Temple and Lehmann bounds for the attractive Hellmann potential in the d wave

In the continuum in three dimensions, H = −½∇² + V(r) in atomic units, with V(r) = −(1 + 4e^(−0.2r))/r. Bound the lowest level E with ℓ = 2, using N-term polynomials in r times r³ e^(−1.5r) or in r² times r³ e^(−0.35r²) as reduced radial functions. Errors are relative to the binding energy.

Bounds are rounded outwards (lower ones down, upper ones up), and Temple's parameter ρ is rounded down. Errors and the gap come from the printed numbers; errors marked "under" are worst cases, rounded up.

Temple's bound, E ≥ ⟨H⟩ − σ²/(ρ − ⟨H⟩) with σ² = ⟨H²⟩ − ⟨H⟩², follows from (H − E)(H − ρ) ≥ 0. It needs a ρ above ⟨H⟩ and no higher than the rest of this sector's spectrum. Interval arithmetic shows V + 3/r² ≥ −0.2307 + 0.10172448/sinh²(0.39r) − 1.959048 sech²(0.39r). That Pöschl–Teller potential, a constant plus ½[α²s(s − 1)/sinh²(αr) − α²b(b + 1) sech²(αr)] with α = 0.39, s = 1.76 and b = 4.6, adds ½[−α²(b − s − 2n)²] to that constant for n nodes. It therefore has its second level at −0.2307 + ½[−(0.39·0.84)²] ≈ −0.2844, so take ρ = −0.29. For reference, node counting gives −0.736585051 < E < −0.736585050. The tables give the N-term Ritz upper bound, that state's variance and Temple bound, and Lehmann's lower bound. Brackets give errors from the middle of the node count's interval.

For u = r³ e^(−1.5r), Hu/u = 3.5/r − 1.125 − 4e^(−0.2r)/r. ⟨1/r⟩ = 1/2 = 0.5 and ⟨e^(−0.2r)/r⟩ = 11390625/33554432 ≈ 0.339467, so ⟨H⟩ ≈ −0.732868. The square is 12.25/r² − 7.875/r + 1.265625 − 28e^(−0.2r)/r² + 9e^(−0.2r)/r + 16e^(−0.4r)/r², so ⟨H²⟩ ≈ 3.675000 − 3.937500 + 1.265625 − 6.083250 + 3.055204 + 2.567160 ≈ 0.542239 and σ² ≈ 0.005143. Temple subtracts 0.005143/0.4429 ≈ 0.01161.
With u normalized and ru added, the matrices of 1, H and H² are S ≈ [[1, 2.33333], [2.33333, 6.22222]], H ≈ [[−0.732868, −1.671], [−1.671, −3.90272]] and G ≈ [[0.542239, 1.24709], [1.24709, 2.95547]]. From the unrounded entries, Ritz's equation is λ² + 0.8547045λ + 0.08733202 ≈ 0. Lehmann's bound, the best Temple bound in the span, is the root below ρ of det(G − ρH − λ(H − ρS)), here λ² + 0.2843560λ − 0.3342343 ≈ 0.
N | Ritz | its σ² | its Temple bound | Lehmann
1 | −0.7328 (0.51%) | 0.00514 | −0.7445 (1.1%) | −0.7445 (1.1%)
2 | −0.73605 (0.073%) | 0.00119 | −0.7388 (0.30%) | −0.73754 (0.13%)
3 | −0.736569 (0.0022%) | 0.0000615 | −0.73671 (0.017%) | −0.736634 (0.0066%)
4 | −0.7365840 (0.00014%) | 5.09×10⁻⁶ | −0.736596 (0.0015%) | −0.7365892 (0.00056%)
6 | −0.7365850476 (under 5×10⁻⁷%) | 2.11×10⁻⁸ | −0.736585095 (6.0×10⁻⁶%) | −0.736585067 (2.2×10⁻⁶%)
At N = 6 (50 ms), the Ritz state's innermost 1% of probability carries 70% of σ², and its outermost 1% carries 5%. The node count's ρ = −0.247 would take Lehmann's bound to −0.736585061 (1.4×10⁻⁶%).

For u = r³ e^(−0.35r²), Hu/u = −1/r + 2.45 − 0.245r² − 4e^(−0.2r)/r. ⟨1/r⟩ = 8√70/(75√π) ≈ 0.5035039, ⟨r²⟩ = 5 and ⟨e^(−0.2r)/r⟩ ≈ 0.3407382, so ⟨H⟩ ≈ −0.641457. The square is 1/r² − 4.9/r + 6.0025 + 0.49r − 1.2005r² + 0.060025r⁴ + 8e^(−0.2r)/r² − 19.6e^(−0.2r)/r + 1.96r e^(−0.2r) + 16e^(−0.4r)/r², so ⟨H²⟩ ≈ 0.280000 − 2.467169 + 6.002500 + 1.057358 − 6.002500 + 1.929375 + 1.573801 − 6.678469 + 2.679106 + 2.240321 ≈ 0.61432 and σ² ≈ 0.2029. Temple subtracts 0.2029/0.3515 ≈ 0.5772.
Adding r²u gives S ≈ [[1, 5], [5, 32.1429]], H ≈ [[−0.641457, −3.25044], [−3.25044, −14.9422]] and G ≈ [[0.614323, 2.81413], [2.81413, 16.649]]. From the unrounded entries, Ritz's equation is λ² + 0.427850λ − 0.137280 ≈ 0. Lehmann's is λ² + 0.00253248λ − 1.39982 ≈ 0.
N | Ritz | its σ² | its Temple bound | Lehmann
1 | −0.6414 (13%) | 0.2029 | −1.219 (65%) | −1.219 (65%)
2 | −0.6417 (13%) | 0.1988 | −1.207 (64%) | −1.185 (61%)
3 | −0.709 (3.7%) | 0.1184 | −0.992 (35%) | −0.910 (24%)
4 | −0.710 (3.6%) | 0.1182 | −0.992 (35%) | −0.908 (23%)
6 | −0.725 (1.6%) | 0.0820 | −0.914 (24%) | −0.839 (14%)
8 | −0.7310 (0.76%) | 0.0600 | −0.868 (18%) | −0.809 (9.8%)
At N = 8 (1.3 s), the Ritz state's innermost 1% of probability carries 68% of σ², and its outermost 1% carries 2%.

With ρ = −0.29, the tables give at best −0.736585067 ≤ E ≤ −0.7365850476, a gap of 2.6×10⁻⁶%.